The order of the levels of a sum of two powers

In the continuum in three dimensions, H = −∇² + V(r) (ħ = 1, mass ½), with V(r) = r³ + 0.2√r. A level's label starts with its number of radial nodes plus one. In what order do the lowest levels come, and how short a proof does each step have?

Bounds are rounded outwards (lower ones down, upper ones up), and each staircase's heights away from the curve that it bounds, sometimes with an extra margin. Gaps between levels come from the printed numbers.

At a fixed energy ε, the reduced radial function obeys w″ = Qw, with Q = ℓ(ℓ + 1)/r² + (V − ε). By Sturm's theorem its zeros count the sector's levels below ε, and raising Q can only remove zeros. So a staircase above Q can prove that one level is below ε, and a staircase below Q that the next is above. The table lists consecutive levels from a validated integration, with the running number of states, not counting spin. It then gives the uncertified kinetic energy, the gap to the next level, between the middles of their intervals and relative to the lower one's kinetic energy, a separating ε, and the fewest steps found for the two staircases, with at most 60 each and round radii.

level | E between | states | ⟨T⟩ | gap | ε | steps
1s | 3.642 and 3.643 | 1 | 2.09 | 132% | 5 | 4 + 3
1p | 6.411 and 6.412 | 4 | 3.74 | 80% | 8 | 8 + 4
1d | 9.387 and 9.388 | 9 | 5.51 | 6.4% | – | none found
2s | 9.742 and 9.743 | 10 | 5.74 | 49% | 11 | 7 + 4
1f | 12.526 and 12.527 | 17 | 7.39 | 6.4% | – | none found
2p | 12.996 and 12.997 | 20 | 7.68 | 37% | 15 | 11 + 9
1g | 15.800 and 15.801 | 29 | 9.35 | 5.9% | – | none found
2d | 16.349 and 16.350 | 34 | 9.68 | 2.7% | – | none found
3s | 16.608 and 16.609 | 35 | 9.85 | – | – | –

Three of these pairs of staircases are written out below. On a step of height ±k², let a be k times its length. Then y = w′/w becomes k(y + k tanh a)/(k + y tanh a) for +k², and k(y − k tan a)/(k + y tan a) for −k². w starts at zero, and the last step adds a zero if it's entered with y < −k. A wall is an infinitely high step, which starts w at zero or ends the count. Each row gives the radius where a step ends, its height (proved in interval arithmetic), a, the new y and the zeros so far. The proof itself uses unrounded a and y.

For 1p < 8, Q = 2/r² − 8 + 0.2√r + r³, and a staircase above Q must give at least one zero:
r | height | a | y | zeros
0.285 | wall | – | ∞ | 0
0.53 | 16.76 | 1.003 | 5.367 | 0
0.77 | −0.58 | 0.1828 | 2.270 | 0
1.4 | −3.99 | 1.258 | −0.8666 | 0
1.65 | −2.51 | 0.3961 | −1.983 | 0
1.95 | 0.23 | 0.1439 | −4.677 | 0
2.65 | 11.23 | 2.346 | 3.745 | 1
∞ | wall | – | – | 1

For 1d > 8, Q = 6/r² − 8 + 0.2√r + r³, and a staircase below Q must give no zeros:
r | height | a | y | zeros
0.75 | 3.26 | 1.354 | 2.063 | 0
1.85 | −2.03 | 1.567 | −0.9764 | 0
2.25 | 0.35 | 0.2366 | −1.361 | 0
∞ | 4.87 | – | k ≈ 2.207 | 0

For 2s < 11, Q = −11 + 0.2√r + r³, and a staircase above Q must give at least two zeros:
r | height | a | y | zeros
0.75 | −10.4 | 2.419 | −3.655 | 0
1.45 | −7.7 | 1.942 | 0.7910 | 1
1.7 | −5.8 | 0.6021 | −0.7049 | 1
1.95 | −3.3 | 0.4541 | −1.964 | 1
2.25 | 0.7 | 0.2510 | −4.156 | 1
2.95 | 15.1 | 2.720 | 5.037 | 2
∞ | wall | – | – | 2

For 1f > 11, Q = 12/r² − 11 + 0.2√r + r³, and a staircase below Q must give no zeros:
r | height | a | y | zeros
0.93 | 3.87 | 1.830 | 2.071 | 0
2.05 | −2.05 | 1.604 | −1.061 | 0
2.5 | 0.75 | 0.3897 | −1.356 | 0
∞ | 6.86 | – | k ≈ 2.619 | 0

For 2p < 15, Q = 2/r² − 15 + 0.2√r + r³, and a staircase above Q must give at least two zeros:
r | height | a | y | zeros
0.2 | wall | – | ∞ | 0
0.37 | 35.1 | 1.007 | 7.749 | 0
0.52 | −0.2 | 0.06708 | 3.567 | 0
0.7 | −7.3 | 0.4863 | 1.259 | 0
1.5 | −10.4 | 2.580 | 4.360 | 1
1.85 | −7.8 | 0.9775 | 0.06595 | 1
2.05 | −5.6 | 0.4733 | −1.130 | 1
2.25 | −2.9 | 0.3406 | −2.266 | 1
2.5 | 1.3 | 0.2850 | −4.349 | 1
3.1 | 15.4 | 2.355 | 5.597 | 2
∞ | wall | – | – | 2

For 1g > 15, Q = 20/r² − 15 + 0.2√r + r³, and a staircase below Q must give no zeros:
r | height | a | y | zeros
0.89 | 11.14 | 2.971 | 3.355 | 0
1.1 | 3.06 | 0.3673 | 2.371 | 0
1.25 | −0.03 | 0.02598 | 1.746 | 0
1.4 | −1.82 | 0.2024 | 1.161 | 0
2 | −2.92 | 1.025 | −0.7809 | 0
2.2 | −1.72 | 0.2623 | −1.349 | 0
2.4 | 0.07 | 0.05292 | −1.827 | 0
2.7 | 2.6 | 0.4837 | −2.245 | 0
∞ | 7.75 | – | k ≈ 2.784 | 0